Concavity in a coupling for the Bose–Hubbard model on a ring of seven sites

The bonds ⟨ij⟩ are 1–2, 1–7, 2–3, 3–4, 4–5, 5–6, 6–7. N bosons have H = −Σ t(bᵢ†bⱼ + bⱼ†bᵢ) + Σ U nᵢ(nᵢ − 1)/2. Bound the lowest eigenvalue E(U) over the whole range given, and at its midpoint the ground-state mean O of dH/dU, which is Σ nᵢ(nᵢ − 1)/2.
  (a) N = 3; t = 2; 1 ≤ U ≤ 5
  (b) N = 3; t = 1; −3 ≤ U ≤ −1
  (c) N = 3; t = 2; 0 ≤ U ≤ 6

Bounds are rounded outwards (lower ones down, upper ones up). Percentages come from the rounded numbers as printed.

(a) Use the symmetric wavefunction ψ of the N positions, labelled by the sites' occupations. A hop from a site with n bosons then carries a factor n. No off-diagonal element is positive, so by Perron–Frobenius some ground state is nonnegative and has every symmetry. Up to the site permutations (1 2 3 4 5 6 7) and (1 2)(3 7)(4 6), the amplitudes (with their weights) are ψ₁ on 3000000 (7), ψ₂ on 2100000 (42), ψ₃ on 2010000 (42), ψ₄ on 2001000 (42), ψ₅ on 1110000 (42), ψ₆ on 1101000 (84), ψ₇ on 1100100 (42), ψ₈ on 1010100 (42). The weight w counts the configurations that share an amplitude, times N!/Π nᵢ!. H is symmetric for the squared norm Σ wψ², and ⟨H⟩ = Σ wψ(Hψ)/Σ wψ². On the amplitudes, H acts as
  (Hψ)₁ = 3Uψ₁ − 12ψ₂
  (Hψ)₂ = −2ψ₁ + (−4 + U)ψ₂ − 2ψ₃ − 4ψ₅
  (Hψ)₃ = −2ψ₂ + Uψ₃ − 2ψ₄ − 4ψ₅ − 4ψ₆
  (Hψ)₄ = −2ψ₃ + (−2 + U)ψ₄ − 4ψ₆ − 4ψ₇
  (Hψ)₅ = −4ψ₂ − 4ψ₃ − 4ψ₆
  (Hψ)₆ = −2ψ₃ − 2ψ₄ − 2ψ₅ − 2ψ₆ − 2ψ₇ − 2ψ₈
  (Hψ)₇ = −4ψ₄ − 4ψ₆ − 4ψ₈
  (Hψ)₈ = −4ψ₆ − 4ψ₇ − 4ψ₈

For any positive ψ, the lowest level is a weighted average of the entry-by-entry ratios Hψ/ψ, as the overlap of ψ with that nonnegative ground state shows. So the least ratio is a lower bound (Barta). Barta's bound at the two ends:
  at U = 1, ψ = (36, 43, 48, 51, 50, 55, 57, 59) gives Hψ = (−408, −497, −560, −595, −584, −640, −660, −684) and E ≥ −11.68
  at U = 5, ψ = (7, 15, 23, 28, 29, 40, 44, 50) gives Hψ = (−75, −161, −247, −298, −312, −428, −472, −536) and E ≥ −312/29 ≥ −10.76
A minimum of linear functions is concave, so in between E lies above the chord through these bounds: E ≥ −11.91 + 0.23U.

The trial state (3, 5, 7, 8, 8, 10, 11, 12) gives
  E ≤ [−1260 − 15120 − 28812 − 38304 − 29568 − 94080 − 55440 − 66528 + (189 + 1050 + 2058 + 2688)U]/(63 + 1050 + 2058 + 2688 + 2688 + 8400 + 5082 + 6048) = (−329112 + 5985U)/28077,
so −11.220 ≤ E(3) ≤ −11.08. The midpoint's ground state is a trial state at both ends, so E(midpoint ± s) ≤ E(midpoint) ± sO. Thus (−10.76 + 11.08)/2 ≤ O ≤ (−11.08 + 11.68)/2, or 0.160 ≤ O ≤ 0.300. Numerically (uncertified) E(3) ≈ −11.084 and O ≈ 0.220, so the range is 64% of |O|.

(b) Now
  (Hψ)₁ = 3Uψ₁ − 6ψ₂
  (Hψ)₂ = −ψ₁ + (−2 + U)ψ₂ − ψ₃ − 2ψ₅
  (Hψ)₃ = −ψ₂ + Uψ₃ − ψ₄ − 2ψ₅ − 2ψ₆
  (Hψ)₄ = −ψ₃ + (−1 + U)ψ₄ − 2ψ₆ − 2ψ₇
  (Hψ)₅ = −2ψ₂ − 2ψ₃ − 2ψ₆
  (Hψ)₆ = −ψ₃ − ψ₄ − ψ₅ − ψ₆ − ψ₇ − ψ₈
  (Hψ)₇ = −2ψ₄ − 2ψ₆ − 2ψ₈
  (Hψ)₈ = −2ψ₆ − 2ψ₇ − 2ψ₈

Barta's bound at the two ends:
  at U = −3, ψ = (31, 7, 2, 1, 2, 1, 1, 1) gives Hψ = (−321, −72, −20, −10, −20, −8, −6, −6) and E ≥ −321/31 ≥ −10.36
  at U = −1, ψ = (53, 32, 22, 18, 21, 16, 15, 14) gives Hψ = (−351, −213, −146, −120, −140, −106, −96, −90) and E ≥ −20/3 ≥ −6.67
The chord gives E ≥ −4.825 + 1.845U.

The trial state (15, 5, 2, 1, 2, 1, 1, 0) gives
  E ≤ [−3150 − 6510 − 1008 − 294 − 1344 − 588 − 168 + (4725 + 1050 + 168 + 42)U]/(1575 + 1050 + 168 + 42 + 168 + 84 + 42) = (−13062 + 5985U)/3129,
so −8.515 ≤ E(−2) ≤ −8. The ends then give (−6.67 + 8) ≤ O ≤ (−8 + 10.36), or 1.330 ≤ O ≤ 2.360. Numerically E(−2) ≈ −8.055 and O ≈ 1.936, so the range is 53% of |O|.

(c) Now
  (Hψ)₁ = 3Uψ₁ − 12ψ₂
  (Hψ)₂ = −2ψ₁ + (−4 + U)ψ₂ − 2ψ₃ − 4ψ₅
  (Hψ)₃ = −2ψ₂ + Uψ₃ − 2ψ₄ − 4ψ₅ − 4ψ₆
  (Hψ)₄ = −2ψ₃ + (−2 + U)ψ₄ − 4ψ₆ − 4ψ₇
  (Hψ)₅ = −4ψ₂ − 4ψ₃ − 4ψ₆
  (Hψ)₆ = −2ψ₃ − 2ψ₄ − 2ψ₅ − 2ψ₆ − 2ψ₇ − 2ψ₈
  (Hψ)₇ = −4ψ₄ − 4ψ₆ − 4ψ₈
  (Hψ)₈ = −4ψ₆ − 4ψ₇ − 4ψ₈

Barta's bound at the two ends:
  at U = 0, ψ = (1, 1, 1, 1, 1, 1, 1, 1) gives Hψ = (−12, −12, −12, −12, −12, −12, −12, −12) and E ≥ −12
  at U = 6, ψ = (7, 16, 25, 30, 33, 46, 51, 59) gives Hψ = (−66, −164, −258, −318, −348, −488, −540, −624) and E ≥ −244/23 ≥ −10.61
The chord gives E ≥ −12 + 0.231U, with its left end kept and its slope rounded down.

The trial state (3, 5, 7, 8, 8, 10, 11, 12) gives
  E ≤ [−1260 − 15120 − 28812 − 38304 − 29568 − 94080 − 55440 − 66528 + (189 + 1050 + 2058 + 2688)U]/(63 + 1050 + 2058 + 2688 + 2688 + 8400 + 5082 + 6048) = (−329112 + 5985U)/28077,
so −11.307 ≤ E(3) ≤ −11.08. The ends then give (−10.61 + 11.08)/3 ≤ O ≤ (−11.08 + 12)/3, or 0.156 ≤ O ≤ 0.307. Numerically E(3) ≈ −11.084 and O ≈ 0.220, so the range is 69% of |O|.